H at 1 bohr from a hard wall, in a magnetic field of 0.8: a two-sided bound from Temple's inequality, and the terms that raise the lower bound

An electron moves at distance r from a nucleus of charge 1 fixed at the origin. A magnetic field of strength 0.8 is parallel to z. In the symmetric gauge, and with spin left out, it adds 0.8²/8 times the squared distance from the axis. A hard wall confines it to z ≥ −1. E is the lowest level with angular momentum 0 about the z axis. In atomic units
  H = −∇²/2 + V, with V = 2(r² − z²)/25 − 1/r.
The task is to bound E from both sides, without a basis set. Proved bounds are rounded outwards at each step, starting from unrounded values. The window and the final percentages come from the printed energies, and a number after “at most” is rounded up.

The configurations are |z| ≤ r with z ≥ −1. The lowest state is unique and has no nodes, so it is a function of r and z. With Δ = ∇²,
  |∇r|² = 1, |∇z|² = 1, ∇r·∇z = z/r, Δr = 2/r, Δz = 0.

Let E₁ be the next level among states of this form, or the start of their continuum if there is none. On these states (H − E)(H − E₁) ≥ 0, as no level lies between. For a trial state with mean ⟨H⟩ < E₁ and variance σ² = ⟨H²⟩ − ⟨H⟩², that gives
  ⟨H⟩ − σ²/(E₁ − ⟨H⟩) ≤ E ≤ ⟨H⟩ (Temple's inequality).
E₁ may be replaced by a proved lower bound that is still above ⟨H⟩, but not by a variational estimate, which is too high. So first bound E₁ from below.

Leaving out the wall can only lower each level. Share the kinetic energy between K = −κ∇²/2 − 1/r and L = −η²∇²/2 + 2(r² − z²)/25, with κ + η² = 1.
Take K first. This is hydrogen-like, with levels −1/(2κn²), and among all states with this angular momentum about the axis there is one with n = 1 below those with n = 2. So its two lowest levels are at least K₀ = −1/(2κ) and K₁ = −1/(8κ).
Now take L. This is an oscillator with frequencies 0.4η across the axis and 0 along it. Motion along the axis is free, so the spectrum is continuous from its lowest point. So its two lowest levels are at least L₀ = 0.4η and L₁ = 0.4η.
By Weyl's inequality, E₁ is at least K₁ + L₀ and at least K₀ + L₁. Scan η from 0 to 0.95 in steps of 0.05. Some of the results, including the best, are:
  η | K₁ + L₀ | K₀ + L₁
  0 | −0.125 | −0.500
  0.3 | −0.018 | −0.430
  0.6 | 0.044 | −0.542
  0.9 | −0.298 | −2.272
The best is η = 0.6, which proves E₁ ≥ 0.044.

So use E₁ ≥ 0.044. Now take ψ = wP exp(−S), where w = 1 + z vanishes on the wall. For any function g,
  H(g exp(−S)) = (Wg + ∇S·∇g − Δg/2) exp(−S), with W = V + ΔS/2 − |∇S|²/2.
The variance is the mean square of Hψ/ψ − ⟨H⟩, the deviation of the local energy. Each round shows how much of it lies in a few regions, but chooses its term by scanning a fixed list of 16 terms for P and 3 for S, with S limited to three terms in all. A constant in a denominator is tried at two values, and the better is used. Terms are ranked by the lower bound that they give. The best term, one of the next four, the one with the lowest ⟨H⟩ and a few drawn at random are shortlisted and optimized more thoroughly, and the best of them is kept. A large variational calculation, which is no part of the proof, is done first to set the regions and the constants, to measure gains and to judge when to stop.
The tables below are only computed. Those of the shortlists use unrounded values, and leave out near-ties with the best. For each state that is kept, P is optimized again after S is rounded, and ⟨H⟩ and σ² are enclosed by quadrature with rigorous error bounds.

Start with S = 1.1r and P = 1.
Then ⟨H⟩ ≈ −0.1080 and σ² ≤ 0.139. Temple's correction is at most 0.139/0.151 ≤ 0.921, which proves −1.029 ≤ E ≤ −0.107.

Round 1. Of four regions, which may overlap, those with the most variance are:
  region | probability | share of σ² | mean deviation there
  r < 0.45 | 5% | 14% | −0.02
  r > 2.5 | 19% | 18% | 0.18
  z < −0.29 | 3% | 56% | −1.4
With all the parameters optimized again for each shortlisted term:
  term | its coefficient | ⟨H⟩ | σ² | lower bound
  1/(1 + r²) in P | −0.31 | −0.109 | 0.119 | −0.89
  z in S | 0.46 | −0.135 | 0.0847 | −0.61
  z/(0.5 + r) in P | −0.28 | −0.128 | 0.111 | −0.77
  z³/r in P | 0.022 | −0.102 | 0.131 | −1.00
  r² in P | −0.023 | −0.112 | 0.114 | −0.84
Keep z in S. Rounded, S = 1.04r + 0.5z and P = 1.
Then ⟨H⟩ ≈ −0.1316 and σ² ≤ 0.0847. Temple's correction is at most 0.0847/0.175 ≤ 0.484, which proves −0.616 ≤ E ≤ −0.131.

Round 2. Of four regions, which may overlap, those with the most variance are:
  region | probability | share of σ² | mean deviation there
  r > 2.5 | 9% | 35% | 0.30
  z < −0.29 | 9% | 39% | −0.17
  z > 1.9 | 3% | 8% | −0.28
With all the parameters optimized again for each shortlisted term:
  term | its coefficient | ⟨H⟩ | σ² | lower bound
  r²z in P | no gain (meaning under about 1% of what is left to gain)
  r² in P | −0.031 | −0.1440 | 0.0661 | −0.496
  r² − z² in S | 0.13 | −0.1652 | 0.0282 | −0.300
  z³/r in P | 0.072 | −0.1447 | 0.0815 | −0.577
Keep r² − z² in S. Rounded, S = 0.9r + 0.53z + 0.13(r² − z²) and P = 1.
Then ⟨H⟩ ≈ −0.1655 and σ² ≤ 0.0283. Temple's correction is at most 0.0283/0.209 ≤ 0.136, which proves −0.302 ≤ E ≤ −0.165.

Round 3. Of four regions, which may overlap, those with the most variance are:
  region | probability | share of σ² | mean deviation there
  r < 0.45 | 9% | 26% | −0.05
  r > 2.5 | 4% | 9% | −0.18
  z < −0.29 | 9% | 40% | −0.05
With all the parameters optimized again for each shortlisted term:
  term | its coefficient | ⟨H⟩ | σ² | lower bound
  1/(1 + r − z) in P | 0.068 | −0.1661 | 0.0270 | −0.295
  z in P | no gain
  r in P | no gain
  r² in P | 0.14 | −0.1745 | 0.0139 | −0.238
  z² in P | 0.12 | −0.1751 | 0.0147 | −0.242
Keep r² in P, although z² in P gives a lower ⟨H⟩. Rounded, S = 0.99r + 0.5z + 0.2(r² − z²) and P = 1 + 0.15r².
Then ⟨H⟩ ≈ −0.17406 and σ² ≤ 0.0142. Temple's correction is at most 0.0142/0.218 ≤ 0.0652, which proves −0.2393 ≤ E ≤ −0.1740.

Round 4. Of four regions, which may overlap, those with the most variance are:
  region | probability | share of σ² | mean deviation there
  r < 0.45 | 8% | 21% | −0.05
  r > 2.5 | 8% | 12% | −0.05
  z < −0.29 | 8% | 62% | −0.02
With all the parameters optimized again for each shortlisted term:
  term | its coefficient | ⟨H⟩ | σ² | lower bound
  rz in P | 0.12 | −0.1755 | 0.00893 | −0.216
  r²z² in P | no gain
  z² in P | 0.039 | −0.1749 | 0.0136 | −0.237
  1/(1 + r − z) in P | −0.10 | −0.1746 | 0.0115 | −0.227
Keep rz in P. Rounded, S = 0.98r + 0.62z + 0.19(r² − z²) and P = 1 + 0.12r² + 0.1rz.
Then ⟨H⟩ ≈ −0.17531 and σ² ≤ 0.00911. Temple's correction is at most 0.00911/0.219 ≤ 0.0416, which proves −0.2170 ≤ E ≤ −0.1753.

Round 5. Of four regions, which may overlap, those with the most variance are:
  region | probability | share of σ² | mean deviation there
  r > 2.5 | 7% | 13% | −0.06
  z < −0.29 | 8% | 71% | 0.01
  z > 1.9 | 8% | 6% | within ±0.0005
With all the parameters optimized again for each shortlisted term:
  term | its coefficient | ⟨H⟩ | σ² | lower bound
  z³/r in P | −0.084 | −0.17567 | 0.00549 | −0.2007
  1/(1 + r − z) in P | 0.098 | −0.17575 | 0.00838 | −0.2139
  r²z² in P | no gain
  z² in P | 0.13 | −0.17625 | 0.00551 | −0.2013
  z³ in P | −0.051 | −0.17345 | 0.00691 | −0.2052
Keep z³/r in P, although z² in P gives a lower ⟨H⟩. Rounded, S = 0.98r + 0.64z + 0.2(r² − z²) and P = 1 + 0.13r² + 0.17rz − 0.08z³/r.
Then ⟨H⟩ ≈ −0.17589 and σ² ≤ 0.00551. Temple's correction is at most 0.00551/0.219 ≤ 0.0252, which proves −0.2011 ≤ E ≤ −0.1758.

Round 6. Of four regions, which may overlap, those with the most variance are:
  region | probability | share of σ² | mean deviation there
  r > 2.5 | 7% | 19% | −0.08
  z < −0.29 | 8% | 47% | −0.02
  z > 1.9 | 7% | 8% | −0.024
With all the parameters optimized again for each shortlisted term:
  term | its coefficient | ⟨H⟩ | σ² | lower bound
  z in P | −0.036 | −0.17604 | 0.00535 | −0.2003
  z²/r in P | 0.036 | −0.17622 | 0.00399 | −0.1944
  r²z² in P | no gain
  1/(5 + r²) in P | no gain
  z² in P | 0.11 | −0.17707 | 0.00260 | −0.1888
  r²z in P | 0.021 | −0.17620 | 0.00504 | −0.1991
Keep z² in P. Rounded, S = 0.98r + 0.65z + 0.15(r² − z²) and P = 1 + 0.05r² + 0.17rz − 0.08z³/r + 0.1z².
Then ⟨H⟩ ≈ −0.17712 and σ² ≤ 0.00263. Temple's correction is at most 0.00263/0.221 ≤ 0.0120, which proves −0.1892 ≤ E ≤ −0.1771.

Round 7. Of four regions, which may overlap, those with the most variance are:
  region | probability | share of σ² | mean deviation there
  r < 0.45 | 8% | 10% | 0.015
  r > 2.5 | 8% | 5% | −0.012
  z < −0.29 | 8% | 55% | within ±0.005
With all the parameters optimized again for each shortlisted term:
  term | its coefficient | ⟨H⟩ | σ² | lower bound
  z in P | 0.15 | −0.17632 | 0.00222 | −0.1864
  r²z² in P | −0.0041 | −0.17675 | 0.00254 | −0.1883
  1/(1 + r − z) in P | 0.11 | −0.17715 | 0.00179 | −0.1852
  z²/r in P | 0.018 | −0.17713 | 0.00232 | −0.1876
Keep 1/(1 + r − z) in P. Rounded, S = 0.9r + 0.72z + 0.16(r² − z²) and P = 1 + 0.04r² + 0.22rz − 0.09z³/r + 0.09z² + 0.12/(1 + r − z).
Then ⟨H⟩ ≈ −0.177148 and σ² ≤ 0.00181. Temple's correction is at most 0.00181/0.221 ≤ 0.00820, which proves −0.18535 ≤ E ≤ −0.17714.
In one more round, the best term closes less than a fifth of the gap from the last table's best bound to the large calculation's E, so stop here.

The window is 0.0082 wide. The large variational calculation gives E ≈ −0.17745 and E₁ ≤ 0.253 (computed). So 96% of the window lies below E, and a better bound on E₁ could cut Temple's correction by at most 49%.